Weighted clusters for the spin-3/2 Heisenberg model on the anisotropic honeycomb lattice, J = (1, 0.6)

Spins 3/2 sit on the infinite anisotropic honeycomb lattice. Its 2D cell has two sites (A1, A2), and A2(−1,0) is A2 shifted by (−1,0) cells. Each cell's three bonds form two symmetry classes:
class 1, J₁ = 1: A1–A2, A1–A2(−1,0) (making chains)
class 2, J₂ = 0.6: A1–A2(0,−1) (making dimers)
H = Σ J Sᵢ·Sⱼ counts each bond once, with ħ = 1. Bound the ground-state energy per site, e.

Bounds are rounded outwards (lower ones down, upper ones up), and a tiny safety margin can shift even round values. Gaps and percentages come from the printed numbers.

Let c₁, c₂ be the means of ⟨S·S⟩ over each class. Then e = c₁ + 0.3 c₂. Adding angular momenta shows 2c₁ ≥ −6 on a two-arm star (A1, A2, A2(−1,0)) and 2c₁ + c₂ ≥ −33/4 on a three-arm star (A1, A2, A2(−1,0), A2(0,−1)). Multiplying by 0.2 and 0.3 and summing gives e ≥ −3.6750.

Any state bounds e from above. These repeat a unit along the given cell vectors, perhaps with commuting or disjoint gates on top, so that interval arithmetic can evaluate them on the infinite lattice.
optimized unit | repeated by | e ≤
two unentangled spins | (1,0) (0,1) | −2.925 + 10⁻⁶
two spins with 3 commuting gates exp(−iθSᶻSᶻ), one a bond, in local axes | (1,0) (0,1) | −3.2861
one 8-site cluster | (2,2) (1,−1) | −3.2357
one 8-site cluster joined by four 2-site gates | (2,2) (1,−1) | −3.3355

For Anderson's cluster bound, spread one cell's total couplings, 2 for c₁ and 0.6 for c₂, over the matching terms in a cluster, to make an operator W. Averaged over its symmetry copies, ⟨W⟩ = 2e in the ground state, so e ≥ λ/2 for its lowest eigenvalue λ. The weights can be tuned, and other terms added with weights that cancel over equivalent places, since neither changes that average. These are five of 19 clusters tried with tuned weights, each the best trade-off of bound and simplicity in its size range, except IV, picked as a weaker contrast:
I, A1 with its three neighbours: A1, A2(0,−1), A2, A2(−1,0)
II, a class-2 bond with three of its four neighbours: A1, A2(0,−1), A1(0,−1), A1(1,−1), A2(−1,0)
III, a class-2 bond with three of its four neighbours and one further site: A1, A2(0,−1), A1(0,−1), A1(1,−1), A2(−1,0), A1(−1,0)
IV, a hexagon: A1, A2, A1(1,0), A2(1,−1), A1(1,−1), A2(0,−1)
V, A1 with its three neighbours and four further sites: A1, A2(0,−1), A2, A2(−1,0), A1(0,−1), A1(1,−1), A1(1,0), A1(−1,0)

The table has certified lower bounds on e, with the number of free weights in brackets. The gap is from a row's best bound to the best trial state's energy, relative to that energy's magnitude, 3.3355.
cluster | sites | bonds by class | equal weights | tuned weights | added pair terms | added four-site terms | gap | seconds
I | 4 | 2+1 | −3.6019 | none free | none free | none free | 8.0% | <0.1
II | 5 | 3+1 | −3.7055 | −3.6019 (2) | −3.6019 (8) | −3.6019 (9) | 8.0% | <0.1
III | 6 | 4+1 | −3.6275 | −3.5876 (3) | −3.5333 (14) | −3.5333 (16) | 5.9% | 0.5
IV | 6 | 4+2 | −3.7817 | none free | none free | none free | 13% | <0.1
V | 8 | 6+1 | −3.5970 | −3.5195 (2) | −3.4869 (12) | not run | 4.5% | 16
On V, tuned weights close 30% of the gap from −3.5970 and added pair terms 12%. The 5 sites of II beat the 6 of IV by 0.1798.

Number the sites of V from 1 to 8. Each row's terms share its weight evenly.
for | terms | equal weight | mean in a ground state of that W | tuned weight
c₁ | 1–3, 1–4 | 2/3 | −2.427 | 1.1
c₁ | 2–5, 2–6 | 2/3 | −2.678 | 0.6
c₁ | 3–7, 4–8 | 2/3 | −3.222 | 0.3
c₂ | 1–2 | 0.6 | −2.737 | 0.6
Equal weights let c₁ be −3.222 on 3–7 but −2.427 on the equivalent 1–3. Tuning gives these two terms the weights 0.15 and 0.55, and both means become −2.755 in a mixture of the tuned W's lowest states. For total Sᶻ = 1, 2, 3, 4, 5, W's lowest levels are −7.0391, −7.0391, −7.0391, −6.6942, −6.2543, and no other sector goes below the least of them. With these rounded weights, interval Cholesky factorization proves W ≥ −7.0392, so e ≥ −3.5196. The table's −3.5195 comes from a separate certificate, with the weights tuned to seven decimals.

That optimum still tells apart operators that the lattice makes equivalent. Added terms equalize the set below, the best of up to four tried, using two of the ten further free weights.
added terms | mean beforehand | weight
S·S on 1–7, 1–8 | 2.007 | −0.544
S·S on 3–4 | 2.151 | 0.357
S·S on 5–6 | 2.250 | 0.187
The four earlier weights are now 1.196, 0.727, 0.077, 0.6. With this rounding, W ≥ −6.9747, so e ≥ −3.4874, a gain of 0.0322. The table's −3.4869 comes from a separate certificate, with all twelve free weights tuned to seven decimals.

The best lower bound is the table's entry for V with added pair terms, whose certificate isn't printed. So −3.4869 ≤ e ≤ −3.3355, which is 0.4105 to 0.5619 below the unentangled state's −2.925. Quantum Monte Carlo on 968 sites at temperature 1/20 gives an uncertified −3.3724 ± 0.0006, 76% of the way from the lower bound to the upper.
uncertified mean | optimum of cluster V | best trial state | difference × coefficient in e
c₁ | −2.7536 | −2.6831 | 0.0705
c₂ | −2.4441 | −2.1747 | 0.0808
The last column adds up to 0.1513, which differs from cluster V's gap of 0.1514 owing to rounding.

Retuning cluster III, without added terms, at other values of J₂ gives these bounds, beside its uncertified means:
J₂ | e ≥ | c₁ | c₂
0 | −3.0001 | −3.00 | 0.60
0.2 | −3.1483 | −2.97 | −1.81
0.4 | −3.3519 | −2.91 | −2.22
0.8 | −3.8439 | −2.79 | −2.64
1 | −4.1147 | −2.73 | −2.77
1.4 | −4.6870 | −2.63 | −2.94
Used as a trial state at another J₂, the original ground state has energy e + (0.5 c₂)(J₂ − 0.6), which can't be below that row's bound. Since e ≤ −3.3355, J₂ = 1.4 gives c₂ ≥ (−4.6870 + 3.3355)/0.4 ≥ −3.379 and J₂ = 0 gives c₂ ≤ (−3.0001 + 3.3355)/(−0.3) ≤ −1.118.